Binary alloy on the body-centred tetragonal lattice, with V₁, V₂, V₄ and W

The infinite body-centred tetragonal lattice consists of the integer points (x, y, z) with all three coordinates even or all odd, with metric R² = x² + y² + 3z². Each site has an occupation n = 0 or 1, and H = Σ V nᵢnⱼ + Σ W nᵢnⱼnₖ, counting each pair once, with couplings labelled by symmetry class. A solute atom has n = 1, and a host atom n = 0. W acts on every image of the right triangle (0,0,0), (2,0,0), (0,2,0) (4 per site).

class | R² | example | pairs per site
1 | 4 | (0,0,0) to (2,0,0) | 2
2 | 5 | (0,0,0) to (1,1,1) | 4
4 | 12 | (0,0,0) to (0,0,2) | 1

Bound the least energy per site E₀ at each concentration θ from 0 to 1, for (V₁, V₂, V₄, W) = (8, 1, −4, 3), (6, 5, −1, 1), (10, 2, 4, 3), (10, 9, 8, 2) and (−3, 3, −3, 2).

With spatial averages θ = ⟨n⟩, P = ⟨nᵢnⱼ⟩ and T = ⟨nᵢnⱼnₖ⟩, the energy per site is E = 2V₁P₁ + 4V₂P₂ + V₄P₄ + 4WT. An inequality that holds in every state of a small cluster can be averaged over all the cluster's symmetry images. That makes it a linear constraint on these moments in any configuration, periodic or not. Below, a, b, c, … are the values on a cluster's sites, in order, and brackets give the classes of their pairs. Coexisting domains of two structures attain the chord between their points (θ, E). Kanamori's method proves a chord to be E₀ by writing E minus the chord as a sum of nonnegative terms.

For (8, 1, −4, 3), E = 16P₁ + 4P₂ − 4P₄ + 12T. A search of periodic cells suggests these structures, with moments (θ, P₁, P₂, P₄, T):
I: the pure host; (0, 0, 0, 0, 0); E = 0
II: solute atoms only at (0,0,0), with periods (2,2,0), (2,−2,0), (0,0,2) (4-site cell, space group P4/mmm); (1/4, 0, 0, 1/4, 0); E = −1
III: solute atoms only where x − y ≡ 0 mod 4 (2-site cell, space group Cmmm); (1/2, 0, 1/4, 1/2, 0); E = −1
IV: host atoms only where 2x + y ≡ 0, 1 mod 6 (6-site cell, space group Cmcm); (2/3, 1/3, 5/12, 2/3, 1/6); E = 19/3
V: host atoms only at (0,0,0), (3,1,1), with periods (0,0,2), (4,0,0), (0,4,0) (8-site cell, space group Cmcm); (3/4, 1/2, 9/16, 3/4, 1/4); E = 41/4
VI: host atoms only where 2x + y ≡ 0 mod 5 (5-site cell, space group I4/m); (4/5, 3/5, 3/5, 4/5, 2/5); E = 68/5
VII: the pure solute; (1, 1, 1, 1, 1); E = 28

On the pair a (0,0,0), b (0,0,2) [in class 4], L₁ = ⟨b(1−a)⟩ = θ − P₄ ≥ 0.
Chord I–II is exact, as E + 4θ = 4L₁ + 16P₁ + 4P₂ + 12T ≥ 0.
On the tetrahedron a (0,0,0), b (2,0,0), c (1,−1,1), d (1,1,1) [ab, cd in class 1; ac, ad, bc, bd in 2], the integer N = a+b+c+d has ⟨N⟩ = 4θ and ⟨N²⟩ = 4θ + 4P₁ + 8P₂, so (N−1)(N−2) ≥ 0 gives L₂ = 1 − 4θ + 2P₁ + 4P₂ ≥ 0.
Chord II–III is exact, as E + 1 = 4L₁ + L₂ + 14P₁ + 12T ≥ 0.
On (0,0,0), (2,0,0) [in class 1], L₃ = ⟨(1−a)(1−b)⟩ = 1 − 2θ + P₁ ≥ 0.
On the sites of L₂, N = a+b+c+d has ⟨N⟩ = 4θ and ⟨N²⟩ = 4θ + 4P₁ + 8P₂, so (N−2)(N−3) ≥ 0 gives L₄ = 3 − 8θ + 2P₁ + 4P₂ ≥ 0.
On the square a (0,0,0), b (2,0,0), c (0,2,0), d (2,2,0), add these lines, whose means follow the arrows:
  −(a + b + c + d) → −4θ
  abc + abd + acd + bcd → 4T
Over 2⁴ states the least sum is −2, so L₅ = 1 − 2θ + 2T ≥ 0.
Chord III–IV is exact, as E − (44θ − 23) = 4L₁ + 14L₃ + L₄ + 6L₅ ≥ 0.
On a (0,0,0), b (2,0,0), c (0,2,0), d (2,2,0), e (1,1,1), add:
  −3(a + b + c + d) − 6e → −18θ
  2(ae + be + ce + de) → 8P₂
  abc + abd + acd + bcd → 4T
Over 2⁵ states the least sum is −8, so L₆ = 4 − 9θ + 4P₂ + 2T ≥ 0.
Chord IV–V is exact, as E − (47θ − 25) = 4L₁ + 16L₃ + 5L₅ + L₆ ≥ 0.
On (0,0,0), (2,0,0), (0,2,0) [ab, ac in class 1; abc in T], L₇ = ⟨a(1−b)(1−c)⟩ = θ − 2P₁ + T ≥ 0.
Chord V–VI is exact, as E − (67θ − 40) = 4L₁ + 36L₃ + L₆ + 10L₇ ≥ 0.
On (0,0,0), (1,1,1) [in class 2], L₈ = ⟨(1−a)(1−b)⟩ = 1 − 2θ + P₂ ≥ 0.
Chord VI–VII is exact, as E − (72θ − 44) = 4L₁ + 40L₃ + 12L₇ + 4L₈ ≥ 0.

The formation energies E − 28θ are −8 (II), −15 (III), −37/3 (IV), −43/4 (V) and −44/5 (VI). A linear program at fixed θ also bounds E₀, starting from the range that the one-site moment leaves each term alone (Fréchet's inequalities). The table gives its bound at the θ of II, III, IV, V and VI as larger clusters are admitted, and the worst gap there, relative to the 13/2 by which III beats a random arrangement with the same θ, which has E = 11/2.

θ | 1/4 | 1/2 | 2/3 | 3/4 | 4/5 | gap
each term alone (Fréchet) | −1 | −2 | 4 | 10 | 68/5 | 36%
plus L on ≤ 3 sites | −1 | −2 | 4 | 10 | 68/5 | 36%
plus L on ≤ 4 sites | −1 | −1 | 19/3 | 10 | 68/5 | 3.8%
plus L on ≤ 5 sites | −1 | −1 | 19/3 | 41/4 | 68/5 | 0

For (6, 5, −1, 1), E = 12P₁ + 20P₂ − P₄ + 4T. The candidates are:
I: θ = 0, E = 0
II: θ = 1/4, E = −1/4
III: θ = 1/2, E = 9/2
IV: θ = 2/3, E = 37/3
VIII: host atoms only where 3x − y ≡ 0 mod 8 (4-site cell, space group Immm); (3/4, 1/2, 1/2, 3/4, 3/8); E = 67/4
VI: θ = 4/5, E = 20
VII: θ = 1, E = 35

Chord I–II is exact, as E + θ = L₁ + 12P₁ + 20P₂ + 4T ≥ 0.
Chord II–III is exact, as E − (19θ − 5) = L₁ + 5L₂ + 2P₁ + 4T ≥ 0.
Chord III–IV is exact, as E − (47θ − 19) = L₁ + 2L₃ + 5L₄ + 2L₅ ≥ 0.
Chord IV–VIII is exact, as E − (53θ − 23) = L₁ + 6L₃ + 3L₄ + 2L₆ ≥ 0.
Chord VIII–VI is exact, as E − (65θ − 32) = L₁ + 12L₃ + 2L₆ + 12L₈ ≥ 0.
Chord VI–VII is exact, as E − (75θ − 40) = L₁ + 20L₃ + 4L₇ + 20L₈ ≥ 0.
The formation energies E − 35θ are −9 (II), −13 (III), −11 (IV), −19/2 (VIII) and −8 (VI).

For (10, 2, 4, 3), E = 20P₁ + 8P₂ + 4P₄ + 12T. The candidates are:
I: θ = 0, E = 0
IX: solute atoms only where x + y + z ≡ 0 mod 4 (4-site cell, space group I4/mmm); (1/4, 0, 0, 0, 0); E = 0
X: solute atoms only where x + y + z ≡ 0, 1 mod 4 (4-site cell, space group I4₁/amd); (1/2, 0, 1/4, 0, 0); E = 2
XI: host atoms only where x + y + z ≡ 0 mod 3 (3-site cell, space group C2/m); (2/3, 1/3, 5/12, 1/3, 1/6); E = 40/3
XII: host atoms only at (0,0,0), with periods (1,1,1), (3,−1,−1), (−1,3,−1) (4-site cell, space group C2/m); (3/4, 1/2, 9/16, 1/2, 1/4); E = 39/2
XIII: host atoms only where 3x + 2y + 3z ≡ 0 mod 12 (6-site cell, space group C2/m); (5/6, 2/3, 2/3, 2/3, 1/2); E = 82/3
VII: θ = 1, E = 44

Chord I–IX is exact, as E = 20P₁ + 8P₂ + 4P₄ + 12T ≥ 0.
Chord IX–X is exact, as E − (8θ − 2) = 2L₂ + 16P₁ + 4P₄ + 12T ≥ 0.
On the sites of L₁, L₉ = ⟨(1−a)(1−b)⟩ = 1 − 2θ + P₄ ≥ 0.
Chord X–XI is exact, as E − (68θ − 32) = 16L₃ + 2L₄ + 6L₅ + 4L₉ ≥ 0.
Chord XI–XII is exact, as E − (74θ − 36) = 20L₃ + 4L₅ + 2L₆ + 4L₉ ≥ 0.
On the octahedron a (1,1,−1), b (0,0,0), c (2,0,0), d (0,2,0), e (2,2,0), f (1,1,1), add:
  −5(b + c + d + e) − 8(a + f) → −36θ
  2(ab + ac + ad + ae + bf + cf + df + ef) → 16P₂
  2af → 2P₄
  bcd + bce + bde + cde → 4T
Over 2⁶ states the least sum is −16, so L₁₀ = 8 − 18θ + 8P₂ + P₄ + 2T ≥ 0.
Chord XII–XIII is exact, as E − (94θ − 51) = 40L₃ + 10L₇ + 3L₉ + L₁₀ ≥ 0.
Chord XIII–VII is exact, as E − (100θ − 56) = 44L₃ + 12L₇ + 8L₈ + 4L₉ ≥ 0.
The formation energies E − 44θ are −11 (IX), −20 (X), −16 (XI), −27/2 (XII) and −28/3 (XIII).

For (10, 9, 8, 2), E = 20P₁ + 36P₂ + 8P₄ + 8T. The candidates are:
I: θ = 0, E = 0
IX: θ = 1/4, E = 0
X: θ = 1/2, E = 9
XI: θ = 2/3, E = 77/3
XIV: host atoms only where x + y + z ≡ 0 mod 4 (4-site cell, space group I4/mmm); (3/4, 1/2, 1/2, 1/2, 1/2); E = 36
XIII: θ = 5/6, E = 140/3
VII: θ = 1, E = 72

Chord I–IX is exact, as E = 20P₁ + 36P₂ + 8P₄ + 8T ≥ 0.
Chord IX–X is exact, as E − (36θ − 9) = 9L₂ + 2P₁ + 8P₄ + 8T ≥ 0.
Chord X–XI is exact, as E − (100θ − 41) = 2L₃ + 9L₄ + 4L₅ + 8L₉ ≥ 0.
Chord XI–XIV is exact, as E − (124θ − 57) = 18L₃ + L₄ + 4L₉ + 4L₁₀ ≥ 0.
Chord XIV–XIII is exact, as E − (128θ − 60) = 20L₃ + 4L₈ + 4L₉ + 4L₁₀ ≥ 0.
Chord XIII–VII is exact, as E − (152θ − 80) = 36L₃ + 8L₇ + 36L₈ + 8L₉ ≥ 0.
The formation energies E − 72θ are −18 (IX), −27 (X), −67/3 (XI), −18 (XIV) and −40/3 (XIII).

For (−3, 3, −3, 2), E = −6P₁ + 12P₂ − 3P₄ + 8T. The candidates are:
I: θ = 0, E = 0
XV: solute atoms only where y ≡ 0 mod 3 (3-site cell, space group Immm); (1/3, 1/6, 0, 1/3, 0); E = −2
XVI: host atoms only at (0,0,0), (4,0,0), (0,4,0), (1,1,1), with periods (0,0,2), (3,3,1), (3,−3,1) (9-site cell, space group I4/mmm); (5/9, 1/3, 2/9, 5/9, 1/9); E = −1/9
XVII: host atoms only where y ≡ 0 mod 3 (3-site cell, space group Immm); (2/3, 1/2, 1/3, 2/3, 1/3); E = 5/3
VI: θ = 4/5, E = 22/5
VII: θ = 1, E = 11

Chord I–XV is exact, as E + 6θ = 3L₁ + 3L₇ + 12P₂ + 5T ≥ 0.
On the sites of L₆, add:
  −(a + b + c + d) − 2e → −6θ
  ae + be + ce + de → 4P₂
  abc + abd + acd + bcd → 4T
Over 2⁵ states the least sum is −2, so L₁₁ = 1 − 3θ + 2P₂ + 2T ≥ 0.
On a (0,−2,0), b (−2,0,0), c (0,0,0), d (2,0,0), e (0,2,0), f (−1,−1,1), g (1,−1,1), k (−1,1,1), l (1,1,1), add:
  −2(a + b + d + e) − 3(f + g + k + l) → −20θ
  −2(ac + bc + cd + ce) → −8P₁
  2(af + ag + bf + bk + dg + dl + ek + el) + cf + cg + ck + cl → 20P₂
  2(abc + acd + bce + cde) + fgk + fgl + fkl + gkl → 12T
Over 2⁹ states the least sum is −8, so L₁₂ = 2 − 5θ − 2P₁ + 5P₂ + 3T ≥ 0.
Chord XV–XVI is exact, as E − ((17/2)θ − 29/6) = 3L₁ + (2/3)L₇ + (1/6)L₁₁ + (7/3)L₁₂ ≥ 0.
On a (0,0,0), b (2,0,0), c (0,2,0), d (2,2,0), e (1,−1,1), f (−1,1,1), g (1,1,1), add:
  −2a − 3(b + c + e + f) − 6g → −20θ
  −(ab + ac + bd + cd) → −4P₁
  2(ag + bg + cg + dg) + ae + af + be + cf → 12P₂
  2ef − 2ad → 0, in a further class 3, with R² = 8
  bf + ce − (de + df) → 0, in a further class 5, with R² = 13
  2(abd + acd) + abc + bcd + efg → 7T
Over 2⁷ states the least sum is −9, so L₁₃ = 9 − 20θ − 4P₁ + 12P₂ + 7T ≥ 0.
Chord XVI–XVII is exact, as E − (16θ − 9) = 3L₁ + L₇ + L₁₃ ≥ 0.
Chord XVII–VI is exact, as E − ((41/2)θ − 12) = 3L₁ + (5/2)L₆ + 3L₇ + 2L₈ ≥ 0.
Chord VI–VII is exact, as E − (33θ − 22) = 3L₁ + 10L₃ + 8L₇ + 12L₈ ≥ 0.
The formation energies E − 11θ are −17/3 (XV), −56/9 (XVI), −17/3 (XVII) and −22/5 (VI). At θ = 1/3 the linear program's bound, with Fréchet's inequalities always kept, drops from −2 to −11/5 without L₇. No other single L matters there.

The searches whose results were kept took 1 s.